Exactly solvable pieces for the spin-2 Heisenberg model on a modulated square lattice, J = (−3/4, 1/3, 1/2, 1)

Spins 2 sit on an infinite square lattice with a periodic pattern of couplings. Its 2D cell has eight sites (A1 to A4, B1, B2, C, D), and B2(−1,0) is B2 shifted by (−1,0) cells. Each cell's 16 bonds form four symmetry classes:
class 1, J₁ = −3/4: A1–B1, A2–B2(−1,0), A3–B2, A4–B1 (making three-site paths)
class 2, J₂ = 1/3: A1–C(−1,−1), A2–C, A3–C, A4–C(0,−1) (making four-arm stars)
class 3, J₃ = 1/2: A1–D, A2–D(0,1), A3–D(1,1), A4–D (making four-arm stars)
class 4, J₄ = 1: A1–B2(−1,0), A2–B1, A3–B1, A4–B2 (making three-site paths)
H = Σ J Sᵢ·Sⱼ counts each bond once, with ħ = 1. Bound the ground-state energy per site, e.

Decimal bounds are rounded outwards (lower ones down, upper ones up). Gaps and percentages come from the printed numbers.

Let cₖ be the mean of ⟨S·S⟩ over class k. The classes have 1/2, 1/2, 1/2 and 1/2 bonds per site, so e = −(3/8)c₁ + (1/6)c₂ + (1/4)c₃ + (1/2)c₄. An operator inequality on a small piece, averaged over its symmetry copies, constrains c₁, c₂, c₃ and c₄ in any state. Minimizing e under such constraints gives a lower bound. A piece's sites are numbered as listed, and a sum of spins shares its letter with its quantum number.

Single bonds allow −6 ≤ c₁, c₂, c₃, c₄ ≤ 4, so e ≥ −7, with the optimum c = (4, −6, −6, −6).

Stars.
(a) On the two-arm star {B1, A2, A3}, K = S₂+S₃ and T = S₁+K give S₁·K = (1/2)T(T+1) − (1/2)K(K+1) − 3, with minimum −10 at (K, T) = (4, 2) (next −8 at (3, 1), then −7 at (4, 3)). Its two bonds of class 4 give 2c₄ ≥ −10, which the last optimum's −12 violates.
(b) On the three-arm star {A1, D, B2(−1,0), C(−1,−1)}, K = S₂+S₃+S₄ and T = S₁+K give S₁·K = (1/2)T(T+1) − (1/2)K(K+1) − 3, with minimum −14 at (K, T) = (6, 4) (next −12 at (5, 3), then −10 at (4, 2)). Its bonds 1–4 (class 2), 1–2 (class 3) and 1–3 (class 4) give c₂ + c₃ + c₄ ≥ −14, which the last optimum's −18 violates.
(c) On the four-arm star {D, A1, A4, A2(0,−1), A3(−1,−1)}, K = S₂+S₃+S₄+S₅ and T = S₁+K give S₁·K = (1/2)T(T+1) − (1/2)K(K+1) − 3, with minimum −18 at (K, T) = (8, 6) (next −16 at (7, 5), then −14 at (6, 4)). Its four bonds of class 3 give 4c₃ ≥ −18, which the last optimum's −24 violates.
By c₁ ≤ 4, (a), (b) and (c), e = (3/8)(−c₁) + (1/6)(2c₄) + (1/6)(c₂ + c₃ + c₄) + (1/48)(4c₃) ≥ −3/2 − 5/3 − 7/3 − 3/8 = −47/8, now at c = (4, −9/2, −9/2, −5).

Complete multipartite pieces.
(d) On the square {A1, A4(−1,0), B2(−1,0), C(−1,−1)} (opposite corners first), K = S₁+S₂, L = S₃+S₄ and T = K+L give K·L = (1/2)T(T+1) − (1/2)L(L+1) − (1/2)K(K+1), with minimum −20 at (K, L, T) = (4, 4, 0) (next −19 at (4, 4, 1)). Its bonds 1–4, 2–4 (class 2) and 1–3, 2–3 (class 4) give 2c₂ + 2c₄ ≥ −20, which the last optimum's −19 satisfies.
They gain nothing, as c = (4, −9/2, −9/2, −5) still satisfies all 4 inequalities kept for these pieces. The others aren't listed here.

Trial states give upper bounds.
Put A2, A3, B2 and D down and A1, A4, B1 and C up, reversing with each step along the second axis. Then 0 of 4, 4 of 4, 4 of 4 and 4 of 4 bonds are antiparallel, so c = (4, −4, −4, −4) and e ≤ −31/6 < −5.1666.
On each antiparallel bond, with i up and j down, now apply exp(−2iθ SˣᵢSʸⱼ), and write s = sin θ, u = cos θ. These gates commute, and a partner of spin S shortens a site's mean spin by u^(2S). Summing 2S over a site's partners gives m = 12 (A1, A2, A3, A4), 8 (B1, B2) and 16 (C, D). With g = uᵐ⁻¹, a gated bond's ⟨S·S⟩ is multiplied by gᵢgⱼ + s(gᵢ + gⱼ), and any other's by u^(2S) for each partner that its ends don't share:
  c₁ = 4u²⁰
  c₂ = −4u²⁶ − 4su¹¹ − 4su¹⁵
  c₃ = −4u²⁶ − 4su¹¹ − 4su¹⁵
  c₄ = −4u¹⁸ − 4su⁷ − 4su¹¹
At s = 0.07, c ≈ (3.8083, −4.2950, −4.2950, −4.3748) and e ≤ −5.4050.

Each row keeps the pieces above it, except in the last column. Gaps run from the exact fractions above to the −5.4050 of the gated state, relative to its magnitude.
pieces added | inequalities kept for these pieces (the strongest for each left side) | e ≥ | gap | e ≥ from these and single bonds
single bonds | 8 | −7.0000 | 30% | −7.0000
stars | 17 | −5.8750 | 8.7% | −5.8750
complete multipartite pieces | 4 | −5.8750 | 8.7% | −6.6667
The last column also rests on:
  for complete multipartite pieces, e = (3/8)(−c₁) + (1/4)c₃ + (1/3)c₄ + (1/12)(2c₂ + 2c₄) ≥ −3/2 − 3/2 − 2 − 5/3 = −20/3
Of the inequalities kept in all rows together, 17 aren't printed above, as no bound in the table needs them.

So −5.8750 ≤ e ≤ −5.4050. The gated state leaves slack 0.1917 in c₁ ≤ 4, 1.2504 in (a), 1.0352 in (b) and 0.8200 in (c). Multiplied by 3/8, 1/6, 1/6 and 1/48, that is 15%, 44%, 37% and 4% of the gap of 0.4700. With e ≤ −5.4050, the inequalities above force c₁ ≥ 2.746; c₂ ≤ −1.680; −4.500 ≤ c₃ ≤ −2.286; −5.000 ≤ c₄ ≤ −3.590.